A one-dimensional cluster A₂BC with contact forces

The real line holds two bosons A of mass 2, one particle B of mass 3 and a fixed centre C. H = Σpᵢ²/2mᵢ + Σgᵢⱼδ(xᵢ − xⱼ) over six pairs (ħ = 1), where g(AA) = −1, g(AB) = −3, g(AC) = 0 and g(BC) = −2. Is A₂BC stable, and where is the bottom E of its spectrum?

Decimal bounds, including those on the margin of stability, are rounded outwards (lower ones down, upper ones up). Percentages come from the printed bounds.

A pair of reduced mass μ has the cusp exp(−κ|x|), with κ = −μg: κ(AA) = 1 × 1 = 1, κ(AB) = 3 × 6/5 = 18/5, κ(AC) = 0 × 2 = 0 and κ(BC) = 2 × 3 = 6. So A₂ is bound at −½ × 1 × 1 = −1/2, AB is bound at −½ × 18/5 × 3 = −27/5 and BC is bound at −½ × 6 × 2 = −6.

Share each particle's kinetic energy equally among its attractive pairs (two for A, three for B), which then have reduced masses μ(AA) = 2, μ(AB) = 36/13 and μ(BC) = 9. That gives E ≥ −Σμg²/2 = −571/13 ≥ −43.9231.

Barta: E is at least the least Hψ/ψ of any positive ψ. The product ψ of the six cusps cancels every δ, and decays in each gap at the rate a = Σκ of the pairs spanning it. With vᵢ = −∂ᵢ ln ψ/mᵢ, the six orderings up to reflection have
ordering | a | v | Hψ/ψ = −Σ½mv² | probability
AABC | 23/5, 36/5, 6 | −23/10, −13/10, 2/5, 0 | −529/100 − 169/100 − 6/25 = −361/50 | 0.2805
AACB | 23/5, 36/5, 66/5 | −23/10, −13/10, 0, 22/5 | −529/100 − 169/100 − 726/25 = −1801/50 | 0.1275
ABAC | 23/5, 53/5, 6 | −23/10, −2, 23/10, 0 | −529/100 − 6 − 529/100 = −829/50 | 0.1905
ABCA | 23/5, 53/5, 23/5 | −23/10, −2, 0, 23/10 | −529/100 − 6 − 529/100 = −829/50 | 0.2485
ACAB | 23/5, 53/5, 66/5 | −23/10, 0, −13/10, 22/5 | −529/100 − 169/100 − 726/25 = −1801/50 | 0.0866
BAAC | 66/5, 53/5, 6 | −22/5, 13/10, 23/10, 0 | −726/25 − 169/100 − 529/100 = −1801/50 | 0.0664
The least value, in AACB, ACAB and BAAC, proves E ≥ −1801/50 = −36.0200. The probabilities go as 1/Πa, and averaging with their unrounded values gives E ≤ −7957/410 ≤ −19.4073.

The v need not be a gradient. Squaring ∂ᵢ + mᵢvᵢ proves E ≥ −max Σ½mv² whenever the separation speeds of two neighbours, before and after their exchange, add up to at least −2g: 2 for AA, 6 for AB, 0 for AC and 4 for BC. The centre C keeps v = 0. The optimum rounds to this, with v reversed and negated in mirror images.
ordering | v | Σ½mv²
AABC | −3.74, −2.74, −0.71, 0 | 22.25135
AACB | −2.15, −1.15, 0, 3.29 | 22.18115
ABAC | −3.55, −1.78, 2.19, 0 | 22.1512
ABCA | −3.38, −2, 0, 2.19 | 22.2205
ACAB | −1.67, 0, −1.15, 3.47 | 22.17275
BAAC | −3.56, 0.67, 1.67, 0 | 22.2482
In ABCA, for instance, AB has 1.38 + 4.62 = 6 with BACA, BC has 2 + 2 = 4 with ACBA and CA has 2.19 − 2.19 = 0 with ABAC. Hence E ≥ −22.25135.

For an upper bound, let the rate in a gap depend freely on the two groups that it separates: a = 5.4 for A–ABC, 11.5 for B–A₂C, 8.7 for C–A₂B, 8.8 for A₂–BC and 11.2 for AB–AC.
ordering | probability, rounded to sum to 1 | v | Σ½mv² | contacts Σga
AABC | 0.2096 | −2.7, −1.7, 1/30, 0 | 10.18 | −5.4 − 26.4 − 17.4 = −49.2
AACB | 0.1585 | −2.7, −1.7, 0, 23/6 | 32.22 | −5.4 − 23 = −28.4
ABAC | 0.1647 | −2.7, −29/15, 1.25, 0 | 14.46 | −16.2 − 33.6 = −49.8
ABCA | 0.2653 | −2.7, −29/15, 0, 2.7 | 20.19 | −16.2 − 22.4 = −38.6
ACAB | 0.1246 | −2.7, 0, −0.15, 23/6 | 29.35 | −34.5
BAAC | 0.0773 | −23/6, 0.15, 1.25, 0 | 23.63 | −34.5 − 11.2 = −45.7
The unrounded entries give E ≤ −20.6239, and sums of 3, 8 and 24 such functions, with identical particles told apart and then symmetrized, give −20.8980, −21.1441 and −21.2258 (1.4 s).

Against E ≤ −21.2258, relative gaps are 107% for shared kinetic energy, 70% for Barta and 4.6% for the unrounded v, whose bound is −22.2015 (20 ms). Uncertified, the optimum's multipliers (and the trial state) give probability 0.258 (0.280) to ABCA, 0.206 (0.179) to AACB and 0.135 (0.177) to AABC, the trial state's three likeliest orderings, while ⟨δ⟩ is 2.76 (2.89) for AA, 4.49 (4.30) for AB, 3.05 (3.43) for AC and 7.36 (6.89) for BC.

The same bound on the fragments gives thresholds of at least −13.5305 for C + A₂B, at least −12.8448 for A + ABC, −13/2 for A₂ + BC, −27/5 for AB + AC and at least −0.5001 for B + A₂C. So A₂BC is stable, by at least 7.6953, or about 36% of |E|.